A particle in a polyiamond of 21 triangles

·· ·· ·· ·· ▲A ▼B ▲C ·· ·· ··
·· ▲D ▼E ▲F ▼G ▲H ▼I ▲J ▼K ··
▲L ▼M ▲N ▼O ▲P ▼Q ▲R ▼S ▲T ▼U

These equilateral triangles of side 1 are joined along their common edges. Bound the lowest eigenvalue λ₁ of the continuum −∇² with hard walls. Which corners limit the accuracy?

Bounds are rounded outwards (lower ones down, upper ones up), and the tabulated levels μ are rounded down. Gaps come from the printed bounds.

The area is 21√3/4, so Faber–Krahn gives λ₁ ≥ 1.998. Along the three lattice directions, chord lengths ℓ are at most (5, 3, 3) in Q; (4, 3, 3) in G, H and I; (5, 3, 2) in N, O, P, R and S. Each chord costs at least π²/ℓ², |∇ψ|² is 2/3 of the three squared derivatives' sum, and no triangle, listed or not, has a smaller Σ1/ℓ² than the first, so λ₁ ≥ (2π²/3)(1/25 + 1/9 + 1/9) ≥ 1.725.

Crouzeix–Raviart functions are linear on each triangle and match only at edge midpoints. Their lowest level μ obeys μu = 16u − 4s, where s sums u over the other edges of an edge's two triangles. By Collatz–Wielandt, the largest s/u for any positive u on the 24 inner edges bounds μ from below:

edge | u | s | s/u ≤
AB | 23 | 54 + 23 = 77 | 3.348
AG | 54 | 23 + 72 + 87 = 182 | 3.371
BC | 23 | 23 + 52 = 75 | 3.261
CI | 52 | 23 + 85 + 66 = 174 | 3.347
DE | 18 | 14 + 44 = 58 | 3.223
DM | 14 | 18 + 10 + 18 = 46 | 3.286
EF | 44 | 18 + 72 + 58 = 148 | 3.364
FG | 72 | 54 + 44 + 58 + 87 = 243 | 3.375
FO | 58 | 44 + 72 + 36 + 44 = 196 | 3.380
GH | 87 | 54 + 72 + 85 + 82 = 293 | 3.368
HI | 85 | 52 + 87 + 82 + 66 = 287 | 3.377
HQ | 82 | 87 + 85 + 53 + 52 = 277 | 3.379
IJ | 66 | 52 + 85 + 35 + 50 = 222 | 3.364
JK | 35 | 66 + 50 = 116 | 3.315
JS | 50 | 66 + 35 + 39 + 29 = 169 | 3.380
LM | 10 | 14 + 18 = 32 | 3.200
MN | 18 | 14 + 10 + 36 = 60 | 3.334
NO | 36 | 58 + 18 + 44 = 120 | 3.334
OP | 44 | 58 + 36 + 53 = 147 | 3.341
PQ | 53 | 82 + 44 + 52 = 178 | 3.359
QR | 52 | 82 + 53 + 39 = 174 | 3.347
RS | 39 | 50 + 52 + 29 = 131 | 3.359
ST | 29 | 50 + 39 + 9 = 98 | 3.380
TU | 9 | 29 | 3.223

So μ ≥ 16 − 4×169/50 = 62/25, from JS. Liu's bound 1/λ₁ ≤ 1/μ + (0.1893h)² allows for what such functions miss on triangles of side h. With h = 1 it gives λ₁ ≥ 2.277. From above, take a continuous piecewise linear ψ with these values on the lattice with h = 1/2, where dots lie on the wall:

                     ·   ·   ·
                   ·   6   6   ·
         ·   ·   ·  11  14  10   ·   ·   ·
       ·   4   8  14  19  18  11   4   ·
     ·   4   8  13  18  19  15   8   ·   ·   ·
   ·   2   4   7  10  12  11   8   3   1   ·
 ·   ·   ·   ·   ·   ·   ·   ·   ·   ·   ·

With Σψ² = 3318 and Σψψ′ = 8168 over neighbouring pairs, λ₁ ≤ 32(9954 − 8168)/(9954 + 8168) ≤ 3.154. On finer meshes, the same two methods give:

h | edges | μ | lower | upper | gap/upper | time
1/2 | 111 | 2.7945 | 2.726 | 3.146 | 13% | 7 ms
1/4 | 474 | 2.878 | 2.859 | 2.987 | 4.3% | 10 ms
1/8 | 1956 | 2.906 | 2.901 | 2.942 | 1.4% | 30 ms
1/16 | 7944 | 2.9157 | 2.914 | 2.928 | 0.48% | 0.2 s (also bounding λ₂ to λ₅)

The finest mesh also proves λ₂ ≥ ρ = 5.26. For a normalized trial state u of energy Λ < ρ and a field σ with div σ = −Λu, let η² = ∫|σ − ∇u|². Lehmann–Goerisch gives 1/λ₁ ≤ 1/Λ + ρη²/(Λ²(ρ − Λ)).

degree | triangles | η² | lower | upper Λ | gap/upper | time
2 | 84 | 0.020 | 2.891 | 2.936 | 1.5% | 10 ms
4 | 84 | 0.0040 | 2.9146 | 2.9236 | 0.31% | 10 ms
2 | 152, graded | 0.0038 | 2.9160 | 2.92461 | 0.29% | 10 ms
4 | 220, graded | 2.04×10⁻⁵ | 2.921008 | 2.9210546 | 0.0016% | 30 ms

At a corner of angle θ, ψ grows as r to the power 180°/θ. With degree 4 and no grading, the small triangles that touch singular corners hold these shares of η²:

corner shared by | angle | exponent | share
JKSTU | 300° | 3/5 | 43.8%
AEFG | 240° | 3/4 | 33.5%
CIJK | 240° | 3/4 | 22.0%
AB | 120° | 3/2 | 0.2%
BC | 120° | 3/2 | 0.2%
the other two together | – | – | 0.1%

The rest of the mesh holds 0.2%.